An electron in a layer with image forces, an electric field and a magnetic field: hypervirial bounds

In effective atomic units, H = −½ d²/dz² − 0.25/z − 5z + 0.125z² acts in the 1D continuum region 0 < z < 2, with ψ = 0 on both walls. The 1/z term is the attraction to an image charge. The electric force is 5, towards the right wall. A magnetic field B = 0.5 lies in the plane of the walls, and the momentum along them centres its parabola at z = 0. Use moments of the density to locate E, the lowest level, and its force on the wall at z = R = 2, meaning −∂E/∂R at fixed potential.

Bounds, including intermediate ones, are rounded outwards (lower ones down, upper ones up), and the e at which the search starts is rounded down. Gaps come from the printed numbers.

With z = 2x and e = 8E, u = ψ obeys −u″ + Qu = eu, where Q = −1/x − 80x + 4x². Let ∫u² dx = 1 and w = u′(1)². For g(0) = 0, the commutator with g∂ + ∂g gives ⟨Dg⟩ = g(1)w, where Dg = ½g‴ + 2(e − Q)g′ − Q′g. So
  g = x: w = 2e + ⟨1/x⟩ + 240⟨x⟩ − 16⟨x²⟩
  g = x²: w = 4e⟨x⟩ + 3 + 400⟨x²⟩ − 24⟨x³⟩
  g = x³: w = 6e⟨x²⟩ + 3 + 5⟨x⟩ + 560⟨x³⟩ − 32⟨x⁴⟩
  g = x⁴: w = 8e⟨x³⟩ + 12⟨x⟩ + 7⟨x²⟩ + 720⟨x⁴⟩ − 40⟨x⁵⟩
  g = x⁵: w = 10e⟨x⁴⟩ + 30⟨x²⟩ + 9⟨x³⟩ + 880⟨x⁵⟩ − 48⟨x⁶⟩
  g = x⁶: w = 12e⟨x⁵⟩ + 60⟨x³⟩ + 11⟨x⁴⟩ + 1040⟨x⁶⟩ − 56⟨x⁷⟩
  g = x⁷: w = 14e⟨x⁶⟩ + 105⟨x⁴⟩ + 13⟨x⁵⟩ + 1200⟨x⁷⟩ − 64⟨x⁸⟩
If Dg > 0 inside and g(1) ≤ 0, the two sides have opposite signs, so no level has that e. Dg is linear in e, so checking two energies excludes all between. The windows below are placed knowing the levels, from local-energy bounds.

The terms −5z + 0.125z² are at least −9.5. Removing the wall at z = 2 lowers every level, to the Coulomb level n = 1, so E ≥ −0.25²/(2·1²) − 9.5 ≥ −9.532. The search therefore starts at e = −77.

g = x − 14x² + 45x³ − 60x⁴ + 28x⁶ has g(1) = 0 and
  x·Dg = e(2x − 56x² + 270x³ − 480x⁴ + 336x⁶) + 1 + 93x − 255x² − 6036x³ + 27216x⁴ − 44332x⁵ + 2400x⁶ + 29120x⁷ − 1568x⁸.
At e = −77 that is 1 − 61x + 4057x² − 26826x³ + 64176x⁴ − 44332x⁵ − 23472x⁶ + 29120x⁷ − 1568x⁸, which stays above 0.75 on 0 < x < 1, coming closest near x = 0.008.
At e = −51 that is 1 − 9x + 2601x² − 19806x³ + 51696x⁴ − 44332x⁵ − 14736x⁶ + 29120x⁷ − 1568x⁸, which stays above 0.98 on 0 < x < 1, coming closest near x = 0.002.
This excludes −77 ≤ e ≤ −51.

g = 254x − 1760x² + 5577x³ − 8952x⁴ + 6776x⁵ − 1817x⁶ − 78x⁷ has g(1) = 0 and
  x·Dg = e(508x − 7040x² + 33462x³ − 71616x⁴ + 67760x⁵ − 21804x⁶ − 1092x⁷) + 254 + 11451x − 18579x² − 567448x³ + 3117324x⁴ − 6652081x⁵ + 6319946x⁶ − 2214928x⁷ + 8152x⁸ + 4992x⁹.
At e = −51 that is 254 − 14457x + 340461x² − 2274010x³ + 6769740x⁴ − 10107841x⁵ + 7431950x⁶ − 2159236x⁷ + 8152x⁸ + 4992x⁹, which stays above 4.9 on 0 < x < 1, coming closest near x = 1.
At e = −42 that is 254 − 9885x + 277101x² − 1972852x³ + 6125196x⁴ − 9498001x⁵ + 7235714x⁶ − 2169064x⁷ + 8152x⁸ + 4992x⁹, which stays above 0.24 on 0 < x < 1, coming closest near x = 0.75.
This excludes −51 ≤ e ≤ −42.

g = x − 12x² + 60x³ − 196x⁴ + 353x⁵ − 304x⁶ + 98x⁷ has g(1) = 0 and
  x·Dg = e(2x − 48x² + 360x³ − 1568x⁴ + 3530x⁵ − 3648x⁶ + 1372x⁷) + 1 + 144x − 1812x² + 4402x³ + 18825x⁴ − 136094x⁵ + 319754x⁶ − 333104x⁷ + 134624x⁸ − 6272x⁹.
At e = −26 that is 1 + 92x − 564x² − 4958x³ + 59593x⁴ − 227874x⁵ + 414602x⁶ − 368776x⁷ + 134624x⁸ − 6272x⁹, which stays above 0.42 on 0 < x < 1, coming closest near x = 0.51.
At e = −23 that is 1 + 98x − 708x² − 3878x³ + 54889x⁴ − 217284x⁵ + 403658x⁶ − 364660x⁷ + 134624x⁸ − 6272x⁹, which stays above 0.33 on 0 < x < 1, coming closest near x = 0.48.
This excludes −26 ≤ e ≤ −23.

Local-energy bounds show that the lowest level is the only one between e = −42 and −26, with the next Δ ≈ 35.6 higher. For each degree of g, linear programs extend chains of excluded windows inwards from those two values until the steps become small, each aimed part of the way to the known level and checked exactly. On what is left, any g with g(1) = 1 puts w between the extremes of Dg.
degree | new windows | e ≥ | e ≤ | gap/Δ | w ≥ | w ≤ | seconds
4 | 0 | −42 | −26 | 0.45 | 2 | 109 | 0.05
6 | 1 | −42 | −26 | 0.45 | 48 | 92 | 0.08
8 | 9 | −39.4 | −33.1 | 0.18 | 72.3 | 79.4 | 0.2
10 | 12 | −36.64 | −36.08 | 0.016 | 73.8 | 76.5 | 0.4
12 | 11 | −36.48 | −36.24 | 0.0067 | 73.8 | 75.5 | 0.5
14 | 8 | −36.45 | −36.33 | 0.0034 | 73.8 | 75.1 | 0.5
16 | 9 | −36.435 | −36.352 | 0.0023 | 73.88 | 74.73 | 0.6
The best of these give −4.555 ≤ E ≤ −4.544, and the force w/(2R³) = w/16 lies between 4.617 and 4.671.

The eigenfunction has e ≈ −36.43, ⟨1/x⟩ ≈ 1.740, ⟨x⟩ ≈ 0.6326 and ⟨x²⟩ ≈ 0.4257 (uncertified), so the first relation reads w ≈ −72.86 + 1.74 + 151.82 − 6.81 ≈ 73.9.